Casimir bounds for Ni₁₁ as an 11-site fragment of the kagome lattice

All 11 sites are Ni²⁺ (s = 1). H = Σ J Sᵢ·Sⱼ over 12 bonds (model values, cm⁻¹):
J = 12 on 2–4, 2–5, 7–10, 8–10
J = 4 on 1–3, 3–8, 4–5, 4–9, 5–6, 6–7, 7–8, 9–11
Bound E₀, the lowest of its 177,147 energies, by splitting H into solvable pieces.

Bounds are rounded outwards (lower ones down, upper ones up). Gaps, the slack and its shares come from the printed numbers.

If H is a sum of pieces, E₀ is at least the sum of their lowest eigenvalues. S(A) sums the spins on the sites A, so S(A)² = Σ s(s+1) + 2Σ Sᵢ·Sⱼ. Two such spins of sizes a and b, coupled to c (written a ⊗ b → c), have S(A)·S(B) = [c(c+1) − a(a+1) − b(b+1)]/2. Images are under (1 11)(2 10)(3 9)(4 8)(5 7).

Minimizing each bond, E₀ ≥ −8×4×1×(1 + 1) − 4×12×1×(1 + 1) = −160. That would need S₄·S(2,5,9) = −3×2 = −6, below its minimum −4.

A star is a site with some of its neighbours. A linear program shares the couplings among stars:
  2 S₅·S(2,4,6) ≥ −2×1×(3 + 1) = −8; likewise S₇·S(6,8,10)
  10 S₂·S(4,5) ≥ −10×1×(2 + 1) = −30; likewise S₁₀·S(7,8)
  4 S₃·S(1,8) ≥ −4×1×(2 + 1) = −12; likewise S₉·S(4,11)
  2 S₄·S(2,5) ≥ −2×1×(2 + 1) = −6; likewise S₈·S(7,10)
  2 S₆·S(5,7) ≥ −2×1×(2 + 1) = −6
Pairs in several pieces get their full J: 10 + 2 = 12 on 2–4, 2–5; 2×2 = 4 on 4–5, 5–6 (and pairs equivalent by symmetry). So E₀ ≥ −2×8 − 2×30 − 2×12 − 2×6 − 6 = −118. No weights do better: ⟨Sᵢ·Sⱼ⟩ = −2 on 1–3, 9–11; −1.75 on 2–4, 8–10; −1.25 on 2–5, 4–5, 7–8, 7–10; −1 on 3–8, 4–9; −1.5 on 5–6, 6–7 obeys all such inequalities at this energy. But it makes S(2,4,5)² = 6 + 2×(−1.75 − 2×1.25) = −2.5, below its minimum 0.

Adding triangles:
  8 S₂·S(4,5) ≥ −8×1×(2 + 1) = −24; likewise S₁₀·S(7,8)
  2 S(2,4,5)² ≥ 0; likewise S(7,8,10)²
  4 S₃·S(1,8) ≥ −4×1×(2 + 1) = −12; likewise S₉·S(4,11)
  4 S₆·S(5,7) ≥ −4×1×(2 + 1) = −12
Pairs in several pieces get their full J: 8 + 4 = 12 on 2–4, 2–5 (and pairs equivalent by symmetry). Subtract the squares' s(s+1) terms, 12×2 = 24. So E₀ ≥ −2×24 − 2×12 − 12 − 24 = −108.

S(A)², S(B)² and S(A)·S(B) commute, so mixed pieces are solvable too, bonded or not:
  12 S₂·S(4,5) + 2 S(4,5)² is least at 1 ⊗ 2 → 1: 12×(−3) + 2×6 = −24 [2 images]
  4 S₃·S(1,8) ≥ −4×1×(2 + 1) = −12; likewise S₉·S(4,11)
  4 S₆·S(5,7) ≥ −4×1×(2 + 1) = −12
Subtract the squares' s(s+1) terms, 8×2 = 16. So E₀ ≥ −2×24 − 2×12 − 12 − 16 = −100.

Any state's mean energy bounds E₀ from above. A collinear state with 2, 3, 6, 9, 10 down frustrates 4–5, 7–8 and gives −4×12 − 6×4 + 2×4 = −64. In a coupled state Sᵢ acts as gᵢS(A) (projection theorem), with g = 1 at first. Joining A to B adds the energy K times the product S(A)·S(B), where K = Σ J gᵢgⱼ over the bonds between them:
  Align S(4,5) to 2: g = 1/2, inner bonds 4×1 = 4.
  Align S(7,8) to 2: g = 1/2, inner bonds 4×1 = 4.
  S₂ with S(4,5), 1 ⊗ 2 → 1: product (2 − 2 − 6)/2 = −3, K = 2×12×(1/2) = 12, energy −36; g scales by (2 − 3)/2 = −1/2 and 3/2.
  S(7,8) with S₁₀, 2 ⊗ 1 → 1: product (2 − 6 − 2)/2 = −3, K = 2×12×(1/2) = 12, energy −36; g scales by (6 − 3)/2 = 3/2 and −1/2.
  S₁ with S(7,8,10), 1 ⊗ 1 → 2: product (6 − 2 − 2)/2 = 1, K = 0, energy 0; g scales by 1/2 and 1/2.
  S(2,4,5) with S₁₁, 1 ⊗ 1 → 2: product (6 − 2 − 2)/2 = 1, K = 0, energy 0; g scales by 1/2 and 1/2.
  S(2,4,5,11) with S₉, 2 ⊗ 1 → 1: product (2 − 6 − 2)/2 = −3, K = 4×(3/8) + 4×(1/2) = 3.5, energy −10.5; g scales by (6 − 3)/2 = 3/2 and −1/2.
  S(1,7,8,10) with S₃, 2 ⊗ 1 → 1: product (2 − 6 − 2)/2 = −3, K = 4×(1/2) + 4×(3/8) = 3.5, energy −10.5; g scales by (6 − 3)/2 = 3/2 and −1/2.
  S(1,3,7,8,10) with S(2,4,5,9,11), 1 ⊗ 1 → 2: product (6 − 2 − 2)/2 = 1, K = 0, energy 0; g scales by 1/2 and 1/2.
  S(1…5,7…11) with S₆, 2 ⊗ 1 → 1: product (2 − 6 − 2)/2 = −3, K = 2×4×(9/32) = 2.25, energy −6.75.
So E₀ ≤ 2×4 − 2×36 − 2×10.5 − 6.75 = −91.75, with S = 1.

method | certified E₀ | relative gap to −96.245
12 bonds | ≥ −160.000 | 66%
+ 21 stars | ≥ −118.000 | 23%
+ 2 triangles | ≥ −108.000 | 12%
5 pieces as above | ≥ −100.000 | 3.9%
SDP, ⟨O†O⟩ ≥ 0 for O linear in the spins (30 moments, <0.1 s) | ≥ −128.001 | 33%
SDP, O quadratic (820 moments, 0.5 s) | ≥ −97.269 | 1.1%
collinear | ≤ −64.000 | 34%
coupled | ≤ −91.750 | 4.7%
matrix-product state (59 multiplets kept, S = 1, 0.7 s) | ≤ −96.245 | 0

Uncertified ⟨Sᵢ·Sⱼ⟩, averaged over images, in the matrix-product state (coupled state in brackets): −1.624 (−1.500) on 1–3, −1.454 (−1.500) on 2–4, −1.429 (−1.500) on 2–5, −1.219 (−1.125) on 3–8, 0.809 (1.000) on 4–5, −1.345 (−0.844) on 5–6. The last split's slack, −96.245 + 100 = 3.755, divides among its pieces by how far their means in that state (from unrounded correlations) exceed their minima:
piece | mean | minimum | share with images
12 S₂·S(4,5) + 2 S(4,5)² | −23.37 | −24 | 34%
4 S₃·S(1,8) | −11.374 | −12 | 33%
4 S₆·S(5,7) | −10.76 | −12 | 33%